Free energy of the spin-½ transverse-field Ising antiferromagnet on the hexagonal diamond lattice at T = 2

The infinite hexagonal diamond lattice has sites A, B, C and D in each cell (x,y,z). The bonds are A–B, A–B(−1,0,0), A–B(0,−1,0), A–D(0,0,−1), B–C, C–D, C–D(1,0,0), C–D(0,1,0) and their translates, where a bare letter means cell 0. Each site has Pauli matrices X, Y, Z, and H is the sum of XᵢXⱼ over bonds and −4 Zᵢ over sites. Bound f = −T ln tr e^(−H/T) per site.

Bounds are rounded outwards (lower ones down, upper ones up). Gaps and their scale Δ come from the printed numbers, and Δ is rounded up.

Cover the lattice with copies of a tile of N sites. The product of their Gibbs states gives Nf ≤ −T ln tr e^(−H_tile/T) + ⟨cut bonds⟩ (Gibbs–Bogoliubov). For a lower bound, put bonds related by H's symmetries in one class, and divide each coupling in the tile by the share of its class that the tiles keep. H is then the mean of that tiling's symmetric images, and as f is concave in H, Nf is at least the scaled tile's free energy.

The tile 1 = A, 2 = B, 3 = C, 4 = D has these levels.
even number of ↓: the characteristic polynomial has the factor E⁶ − 267E⁴ + 1299E² − 9, and the levels are −16.188, −2.225, −1, −0.083, 0.083, 1, 2.225, 16.188
odd number of ↓: −9.748, −8.665, −7.440, −6.523, 6.523, 7.440, 8.665, 9.748
With them unrounded, the trace is e^(8.094) + e^(4.87) + e^(4.33) + e^(3.72) + e^(3.26) + … ≈ 3556.4, and the cut bonds average zero, so f ≤ −4.0882. Scaling 1–2, 3–4 by 3 and 2–3 by 2 makes the trace e^(8.6839) + e^(6.533) + e^(5.23) + e^(3.15) + e^(3.08) + … ≈ 6844, so f ≥ −4.4156.

These are the bounds from the most compact tiles found, with times that leave out that search.
N | bonds kept | f ≥ | f ≤ | time
4 | 3 of 8 | −4.4156 | −4.0882 | 0.01 s
8 | 8 of 16 | −4.3252 | −4.1060 | 0.03 s

Now order the sites by z, then y, then x, then letter. Give each a shield, a few earlier sites, and let h be its bonds to earlier sites plus its field. By strong subadditivity, f is at least the mean over sites of ⟨h⟩ − T[S(site and shield) − S(shield)]. Each term alone is at least −T ln λmax(R), where R is e^(−h/T) traced over the site.
A has the earlier neighbours B(−1,0,0), B(0,−1,0), D(0,0,−1), and R has eigenvalues 7.985 (×6), 12.26 (×2). Its shield then grows by D(0,1,−1).
B has the earlier neighbour A, and R = 7.985. Its shield then grows by D(0,1,−1), B(1,−1,0), D(1,0,−1).
C has the earlier neighbour B, and R = 7.985. Its shield then grows by C(−1,0,0), C(1,−1,0), C(0,−1,0).
D has the earlier neighbours C, C(−1,0,0), C(0,−1,0), and R has eigenvalues 7.985 (×6), 12.26 (×2). Its shield then grows by D(−1,0,0).
So −(1/2) ln(12.26 × 7.985 × 7.985 × 12.26) gives f ≥ −4.59. The Markov entropy decomposition instead minimizes that mean over density matrices that agree wherever their images under H's symmetries overlap, with shields grown to k sites. Its gap to the best tiling's f ≤ −4.1060 is given relative to Δ = 2.82, the most that the best lower bound lets f lie below −T ln 2.
k | unknown averages | f ≥ | gap/Δ | time
1 | 57 | −4.2522 | 5.2% | 0.2 s
2 | 74 | −4.2182 | 4.0% | 0.2 s
3 | 160 | −4.2109 | 3.7% | 0.4 s
4 | 784 | −4.1978 | 3.3% | 3 s

These are some uncertified averages in the density matrices that attain those bounds, with a dash where none of them holds the sites.
average | k = 1 | k = 2 | k = 4
⟨XX⟩ on A, B | −0.255 | −0.220 | −0.188
⟨XX⟩ on A, D(0,0,−1) | −0.246 | −0.217 | −0.191
⟨Z⟩ on A | 0.874 | 0.894 | 0.906
⟨XX⟩ on B(−1,0,0), B(0,−1,0) | 0.302 | 0.177 | 0.095
⟨XX⟩ on B(−1,0,0), D(0,0,−1) | 0.296 | 0.159 | 0.091
⟨XX⟩ on A, D(0,1,−1) | – | −0.288 | −0.139

With translations as the only lattice symmetry, k = 3 gives −4.2239. For comparison, the high-temperature series −T ln 2 − 9T⁻¹ + (193/6)T⁻³ is no bound. It is set beside the bounds on f here.
T | k = 3 ≥ | tiles ≤ | series
8 | −6.629 | −6.559 | −6.607
4 | −4.686 | −4.581 | −4.520
2 | −4.211 | −4.106 | −1.865
1 | −4.175 | −4.063 | 22.474
1/2 | −4.190 | −4.062 | 238.987